Free energy of a spin-1 Heisenberg cluster on a ring of 7

Quantum spins a, b, c, d, e, f, g of size 1 have H = ΣJ S·S′ = a·b + b·c + c·d + d·e + e·f + f·g − a·g. With ħ and Boltzmann's constant 1, bound F = −T ln Z at T = 2.

Bounds are rounded outwards (lower ones down, upper ones up), and the gaps between them come from the printed numbers.

There are 3⁷ = 2187 states. With X = S(S + 1) = 2, the means mₙ of Hⁿ over them are m₁ = 0, m₂ = ΣJ²XX′/3 = (6×2² + 2²)/3 = 28/3 and, with no triangles, m₃ = −ΣJ³XX′/6 = −(6×2² − 2²)/6 = −10/3. Exact integer traces give the next ones as 2072/9, −2350/9, 25312/3, −1597750/81.

Adding angular momenta, b·(a + c) ≥ −3, −a·g ≥ −1, d·(c + e) ≥ −3 and f·(e + g) ≥ −3, so H ≥ −10. Likewise b·(a + c) ≤ 2, −a·g ≤ 2, d·(c + e) ≤ 2 and f·(e + g) ≤ 2, so H ≤ 8.

Z/2187 is the mean over the spectrum of φ(x) = exp(−(1/2)x), whose derivatives alternate in sign. A Gauss, Radau or Lobatto rule replaces the spectrum by a few weighted nodes with the same first K moments. It fixes none, one or both of those two ends as nodes, and the others are the roots of an orthogonal polynomial. By Hermite's remainder it overestimates Z if it has a node at −10, and otherwise underestimates it.
K = 2: Radau gives (7/82) φ(−10) + (75/82) φ(14/15) ≈ 12.67 + 0.57, so F ≥ −20.548.
   Radau gives (48/55) φ(−7/6) + (7/55) φ(8) ≈ 1.564 + 0.002, so F ≤ −16.277.
K = 3: Lobatto gives 0.04314 φ(−10) + 0.8791 φ(−23/106) + 0.07777 φ(8) ≈ 6.403 + 0.980 + 0.001, so F ≥ −19.380.
   Gauss, from the roots of 42x² + 15x − 392, gives 0.4708 φ(−3.239) + 0.5292 φ(2.882) ≈ 2.378 + 0.125, so F ≤ −17.215.
K = 4: Radau, from the roots of 5487x² − 7620x − 42271, gives 0.01535 φ(−10) + 0.58499 φ(−2.1667) + 0.3997 φ(3.555) ≈ 2.278 + 1.728 + 0.068, so F ≥ −18.190.
   Radau, from the roots of 3624x² + 8958x − 24883, gives 0.3218 φ(−4.133) + 0.6461 φ(1.661) + 0.03208 φ(8) ≈ 2.541 + 0.282 + 0.001, so F ≤ −17.456.
K = 5: Lobatto, from the roots of 743811x² + 504420x − 5396623, gives 0.008807 φ(−10) + 0.43948 φ(−3.0539) + 0.5305 φ(2.376) + 0.02125 φ(8) ≈ 1.307 + 2.023 + 0.162 + 0.0004, so F ≥ −17.882.
   Gauss, from the roots of x³ + 1.0413x² − 24.295x − 6.3852, gives 0.160925 φ(−5.3553) + 0.615615 φ(−0.26064) + 0.223460 φ(4.5746) ≈ 2.342 + 0.701 + 0.023, so F ≤ −17.621.
K = 6: Radau, from the roots of x³ − 1.372803x² − 20.94227x + 12.21245, gives 0.0042961 φ(−10) + 0.25793 φ(−4.2423) + 0.57769 φ(0.57067) + 0.16008 φ(5.0444) ≈ 0.638 + 2.151 + 0.434 + 0.013, so F ≥ −17.730.
   Radau, from the roots of x³ + 3.823x² − 17.42x − 25.49, gives 0.1021 φ(−6.015) + 0.5396 φ(−1.236) + 0.3467 φ(3.428) + 0.01160 φ(8) ≈ 2.066 + 1.001 + 0.062 + 0.0002, so F ≤ −17.662.

Twenty traces took 3 s. Gaps are relative to −T ln 2187 − F, which is 2.31 at the last row's midpoint, and K = 11 is skipped.
K | F ≥ | F ≤ | gap
6 | −17.730 | −17.662 | 2.9%
7 | −17.702 | −17.683 | 0.82%
8 | −17.6915 | −17.6873 | 0.18%
9 | −17.68987 | −17.68895 | 0.040%
10 | −17.68937 | −17.68919 | 0.0078%
12 | −17.6892841 | −17.6892792 | 0.00021%
13 | −17.68928223 | −17.68928147 | 3.3×10⁻⁵%
For the lower bound at K = 6, the bond-by-bond floor −13 gives −17.789, and the floor −9.40 from a certified diagonalization gives −17.721.

The susceptibility has χT = tr M²e^(−H/T)/Z, with M = ΣSᶻ. The same rules bound that trace, on the spectrum weighted by M², and it is divided by the opposite bound on Z. The mean of M² over all states is ΣX/3 = 14/3, that of M²H is (2/9)ΣJXX′ = 40/9, and higher powers of H give 44, 2524/27, 83188/81, 646060/243. With K = 12:
T | F ≥ | F ≤ | χT ≥ | χT ≤
8 | −62.112 | −62.111 | 4.119 | 4.120
4 | −31.942 | −31.941 | 3.605 | 3.606
2 | −17.690 | −17.689 | 2.744 | 2.745
1 | −11.842 | −11.837 | 1.67 | 1.70
1/2 | −10.20 | −10.03 | 0.63 | 1.50